The dipole moment μ_z of HSF from energy bounds alone

HSF lies in the yz plane, with z pointing from S to F and H on the +y side. It has S–H = 1.36 Å, S–F = 1.65 Å and ∠HSF = 96°. Ĥ is the Coulomb Hamiltonian of 14 electrons (12 more are frozen) in 9 orbitals: 6a′² 7a′² 8a′² 2a″² 9a′² 10a′² 3a″² of Hartree–Fock (RHF) in cc-pVDZ, and the 2 virtual combinations closest to the STO-3G space. Its rounded integrals define a finite-basis problem, not the continuum one. Energies are in mEh, with totals counted from E(RHF) = −497.505 Eh. The Fock levels are 6a′ −1594 (90% on F), 7a′ −977 (69% on S), 8a′ −695 (68% on F), 2a″ −675 (91% on F), 9a′ −652 (74% on F), 10a′ −518 (59% on S), 3a″ −394 (91% on S), 11a′ 244 (72% on S) and 12a′ 375. Percentages are uncertified weights of orbitals on atoms and, below, of vectors in excitations i → a of the RHF determinant (only the largest are listed).

ψ is the lowest of 302 ¹A′ states (in Cs), and A is the dipole moment μ_z, Σqz over all charges q, about the centre of nuclear charge (in D). Operators are projected on these states. Enclose ⟨A⟩ in ψ from the concavity of the lowest energy of Ĥ + λA, using a sharp floor under the second level and these trial states, found anew at each λ in fixed orbitals: Ritz vectors in the Hartree–Fock determinant's Krylov spaces. Bounds are rounded outwards. Widths are taken from the printed bounds; other table entries, intermediate steps and diagnostics use unrounded values.

As exceptions, the worked example's bounds on ⟨A⟩, its δ, each λ* and ratios quoted in the text come from the printed numbers. The Ritz bound U is rounded up, and Temple's L down.

Shell by shell, RHF gives 16.752 (frozen electrons) − 2×4.608 (6a′) + 2×1.453 (7a′) − 2×2.922 (8a′) − 2×4.590 (2a″) − 2×2.927 (9a′) + 2×1.935 (10a′) + 2×2.329 (3a″) ≈ −1.9. A's spectrum lies between A₋ = −12.5 and A₊ = 28.5. With ψ as a trial state, the lowest ¹A′ level of Ĥ + λ(A + 1.9) obeys E₀(λ) ≤ E₀(0) + λ(⟨A⟩ + 1.9). So ⟨A⟩ is enclosed by a Ritz bound U ≥ E₀(0) and Temple's L = E − σ²/(β − E) ≤ E₀(±λ), where E and σ are a trial state's mean energy and spread. β is the second level (at λ = 0, 62% 10a′ → 11a′) rounded down, and is proved by an untimed Cholesky factorization after lifting the lowest state. λ is in mEh per D.

Krylov 4 (4 functions) has U = −44.20. At λ = 10, L = −44.343 − 26.294²/(326 + 44.343) ≈ −46.21, so ⟨A⟩ ≥ −1.9 + (−46.21 + 44.20)/10 ≈ −2.2. At λ = −10, L = −49.854 − 35.872²/(285 + 49.854) ≈ −53.70, so ⟨A⟩ ≤ −1.9 + (−44.20 + 53.70)/10 ≈ −0.9.
λ | E | σ | β | L | ⟨A⟩
−50 | −133.23 | 62.5 | 108 | −149.42 | ≤ 0.3
−20 | −61.61 | 44.8 | 248 | −68.09 | ≤ −0.7
−10 | −49.85 | 35.9 | 285 | −53.70 | ≤ −0.9
−5 | −46.28 | 30.9 | 300 | −49.04 | ≤ −0.9
−2 | −44.86 | 28.2 | 308 | −47.12 | ≤ −0.4
0 | −44.20 | 26.8 | 312 | −46.22 | –
2 | −43.78 | 25.6 | 316 | −45.61 | ≥ −2.7
5 | −43.57 | 24.8 | 321 | −45.27 | ≥ −2.2
10 | −44.34 | 26.3 | 326 | −46.21 | ≥ −2.2
20 | −50.06 | 38.3 | 323 | −54.01 | ≥ −2.4
50 | −100.94 | 86.8 | 256 | −122.07 | ≥ −3.5

Summed over excited states, the uncertified curvature −E₀″(0) is χ = 2×0.595²/357 (62% 10a′ → 11a′) + 2×0.964²/467 (45% 8a′ → 11a′) + 2×2.75²/598 (42% 9a′ → 11a′) + 2×2.96²/681 (63% 9a′ → 12a′) + … ≈ 0.0613. If the uncertainty δ = U − L(0) = 2.02 and χ stayed constant, ±λ would give a width of 2δ/λ + χλ, which is least, 1.0, at λ* = √(4.04/0.0613) ≈ 8.1. Of the actual 1.3, rounding aside, about 53% comes from curvature, 40% from the errors of L and the rest from the error of U. Upper bounds E cannot replace L: doing so at λ = ±0.5 would claim [−1.6452, −1.6163], and miss the true −1.6064.

For each trial space, trying round λ in a range set by λ*, the excitation gap and A's spread, and with the width in units of 0.298, the distance from RHF's −1.904 to the uncertified true −1.606:
trial | dimension | ms each | δ | λ* | best λ tried | lower | upper | width
RHF | 1 | <0.1 | 210 | 83 | 50, −20 | −12 | 13 | 84
Krylov 2 | 2 | 0.2 | 30 | 31 | ±20 | −4.0 | 1.5 | 18
Krylov 4 | 4 | 0.3 | 2.0 | 8.1 | ±10 | −2.2 | −0.9 | 4.4
Krylov 6 | 6 | 0.4 | 0.31 | 3.2 | ±2 | −1.81 | −1.37 | 1.5
Krylov 8 | 8 | 0.5 | 0.029 | 0.97 | ±1 | −1.67 | −1.54 | 0.44
Krylov 12 | 12 | 0.6 | 0.00034 | 0.11 | ±0.1 | −1.613 | −1.599 | 0.047

From Krylov 4 to Krylov 12, δ shrinks 5900-fold and the width 93-fold. The RHF value, −1.9045, is first excluded by Krylov 6, and Krylov 12 proves that correlation in this space raises ⟨A⟩ by 0.291 to 0.306 D. ⟨A⟩ is negative, as Krylov 4 is the first to prove. Of the uncertified shift, 0.298, changes of occupation (chiefly 8a′ −0.013, 9a′ −0.022, 10a′ −0.021, 11a′ +0.040 and 12a′ +0.028) supply 0.159. The other 0.139 is off-diagonal, A_pq times the density matrix, with its largest terms from 9a′–11a′ (2×2.51×0.0221 ≈ 0.11), 8a′–11a′ (2×1.43×0.0234 ≈ 0.067) and 8a′–9a′ (2×1.05×(−0.0135) ≈ −0.028).

Varying S–F, with new orbitals but λ kept near its best value above, Krylov 12 gives:
S–F | RHF value | β − U | δ | λ | lower | upper
1.40 Å | −0.54 | 513 | 0.00013 | ±0.1 | −0.4401 | −0.4340
1.65 Å | −1.9 | 357 | 0.00034 | ±0.1 | −1.613 | −1.599
1.90 Å | −2.95 | 224 | 0.0028 | ±0.2 | −2.235 | −2.187
2.20 Å | −3.98 | 124 | 0.023 | ±0.5 | −2.39 | −2.21
2.60 Å | −5.16 | 60 | 0.15 | ±0.5 | −2.04 | −1.35

So ⟨A⟩ falls at each step up to 1.90 Å.